Ground-state bootstrap of an anharmonic well in a magnetic field

A spinless particle of unit mass and charge moves in ℝ³, with ħ = 1, in a uniform field B = 2 along z. H = ½(p − A)² + V, with A = ½B(−y, x, 0) and
  V = 0.5(x² − 1)² + 3y² + 3x²y² + 0.25(z − x/2)².
Bound the ground energy E₀ on both sides.

Bounds, including those on trial energies, are rounded outwards (lower ones down, upper ones up). Widths, growth factors and percentages come from the printed numbers, and keep two significant digits.

Expanded,
  H = 0.5p_x² + 0.5p_y² + 0.5p_z² − xp_y + yp_x + 0.5x⁴ + 3x²y² − 0.4375x² − 0.25xz + 3.5y² + 0.25z² + 0.5.
Means are averaged over the symmetries y → −y with complex conjugation; (x, y, z) → (−x, −y, −z). The equations of motion are
  i[H, x] = p_x + y
  i[H, y] = p_y − x
  i[H, z] = p_z
  i[H, p_x] = p_y − 2x³ − 6xy² + 0.875x + 0.25z
  i[H, p_y] = −p_x − 6x²y − 7y
  i[H, p_z] = 0.25x − 0.5z
and stationarity gives
  O = xy: ⟨xp_y⟩ + ⟨yp_x⟩ − ⟨x²⟩ + ⟨y²⟩ = 0
  O = xp_x: ⟨p_x²⟩ + ⟨xp_y⟩ + ⟨yp_x⟩ − 2⟨x⁴⟩ − 6⟨x²y²⟩ + 0.875⟨x²⟩ + 0.25⟨xz⟩ = 0
  O = yp_y: ⟨p_y²⟩ − ⟨xp_y⟩ − ⟨yp_x⟩ − 6⟨x²y²⟩ − 7⟨y²⟩ = 0
  O = zp_z: ⟨p_z²⟩ + 0.25⟨xz⟩ − 0.5⟨z²⟩ = 0
No operator lowers the ground energy, so ⟨O†[H, O]⟩ ≥ 0:
  O = x − iy: −⟨xp_y⟩ + ⟨yp_x⟩ + ⟨x²⟩ + ⟨y²⟩ + 1 ≥ 0
  O = p_x + ip_y: (−16⟨p_x²⟩ − 16⟨p_y²⟩ + 32⟨x³p_y⟩ − 96⟨x²yp_x⟩ + 96⟨xy²p_y⟩ − 14⟨xp_y⟩ − 112⟨yp_x⟩ − 4⟨zp_y⟩ + 96⟨x²⟩ + 48⟨y²⟩ + 49)/16 ≥ 0
  O = p_x − ip_y: (16⟨p_x²⟩ + 16⟨p_y²⟩ − 32⟨x³p_y⟩ + 96⟨x²yp_x⟩ − 96⟨xy²p_y⟩ + 14⟨xp_y⟩ + 112⟨yp_x⟩ + 4⟨zp_y⟩ + 96⟨x²⟩ + 48⟨y²⟩ + 49)/16 ≥ 0
  O = p_x − ix: (−16⟨p_x²⟩ + 16⟨xp_y⟩ − 16⟨yp_x⟩ − 32⟨x⁴⟩ − 96⟨x²y²⟩ + 62⟨x²⟩ + 4⟨xz⟩ + 48⟨y²⟩ + 1)/16 ≥ 0
  O = p_z − iz: −⟨p_z²⟩ + 0.25⟨xz⟩ − 0.5⟨z²⟩ + 0.75 ≥ 0
Products of x and p are Weyl-ordered.

The lowest Landau level and V ≥ 0 give E₀ ≥ 1. With mixed moments, H equals 2 + 3x²y² + Σ v†Gv, where the positive pivots of G's Gaussian elimination show that it is a sum of squares:
  v = (x², 1), G = [0.5, −0.53575; −0.53575, 0.598], pivots ≈ 0.50, 0.024
    v†Gv = 0.5x⁴ − 1.0715x² + 0.598
  v = (ip_z, p_y, ip_x, z, iy, x), G = [0.5, −0.018, 0, 0.337, 0, −0.102; −0.018, 0.5, −0.284, 0, −1.29, −0.5; 0, −0.284, 0.5, −0.084, 0.5, 0.471; 0.337, 0, −0.084, 0.25, 0.022, −0.125; 0, −1.29, 0.5, 0.022, 3.5, 1.17; −0.102, −0.5, 0.471, −0.125, 1.17, 0.634], pivots ≈ 0.50, 0.50, 0.34, 0.0050, 0.0062, 0.0015
    v†Gv = 0.5p_x² + 0.5p_y² + 0.5p_z² − xp_y + yp_x + 0.634x² − 0.25xz + 3.5y² + 0.25z² − 2.098
So E₀ ≥ 2.

By themselves, squares O†O with O above weight 2 add nothing, since their leading terms can't cancel. They count in the rows that impose both ⟨O†O⟩ ≥ 0 and ⟨O†[H, O]⟩ ≥ 0. The weights are 1 for x and y and 2 for z and each momentum. The table has the least and greatest ⟨H⟩ that the constraints allow, for all O up to a weight, from exactly checked semidefinite duals. The width between them is relative to E₀ − min V ≈ 2.67.

constraints | free moments | lower | upper | width | seconds
squares only | 15 | 2.03 | none | — | 0.05
both, weight 2 | 10 | 2.03 | 3.32 | 0.48 | 0.06
both, weight 3 | 34 | 2.6651 | 2.742 | 0.029 | 0.1
both, weight 4 | 64 | 2.670881 | 2.67102 | 5.2×10⁻⁵ | 1
both, weight 5 | 146 | 2.67089729 | 2.67089754 | 9.4×10⁻⁸ | 19

A trial state with 24 oscillator states a mode gives E₀ ≤ 2.67089738. With constraints left out at weight 4, each bound's distance from the opposite end of the best interval, [2.67089729, 2.67089738], grows by the factor in brackets:

restriction | lower | upper
momenta appear in no product | 2.648 (×1400) | 2.97 (×2400)
no product of two momenta | 2.67054 (×22) | 2.6721 (×9.8)
no O above weight 2 mixes variables | 2.646 (×1500) | 2.757 (×700)
⟨O†[H, O]⟩ ≥ 0 only to weight 3, stationarity kept | 2.6651 (×350) | 2.742 (×580)
⟨O†O⟩ only to weight 3 | 2.67029 (×37) | 2.682 (×90)

With ⟨H⟩ at most the trial state's energy, the constraints bound other means, beside uncertified values.

mean of | certified at weight 4 | an optimum with squares only
L = xp_y − yp_x | [0.13626, 0.13645] | 0.67
x² + y² | [0.59006, 0.59027] | 1.24
x² − y² | [0.27939, 0.27962] | 0.90
(x² + y²)² | [0.68424, 0.68446] | not fixed

The trial states (x + iy)ᵐ exp(−(x² + y²)/4v − z²/2.84) have energies
  m = 0: 0.25/v + 24241/28400 + 3.0625v + 4.5v² ≤ 2.882 at v = 0.22
  m = 1: 0.5/v − 4159/28400 + 6.125v + 13.5v² ≤ 4.117 at v = 0.21
At B = 0, weight 4 and a trial state put the ground energy in [2.433192, 2.433205], so the diamagnetic shift is in [0.2376922, 0.2377054]. Keeping the zero-field state adds B²⟨x² + y²⟩/8 ≈ 0.3144, which is 32% above the shift's upper bound. In other fields, at weight 4:

B | E₀ | ⟨xp_y − yp_x⟩
1 | [2.49475, 2.49495] | [0.0655, 0.0659]
3 | [2.940270, 2.940359] | [0.2163, 0.2169]
4 | [3.278118, 3.278196] | [0.3117, 0.3123]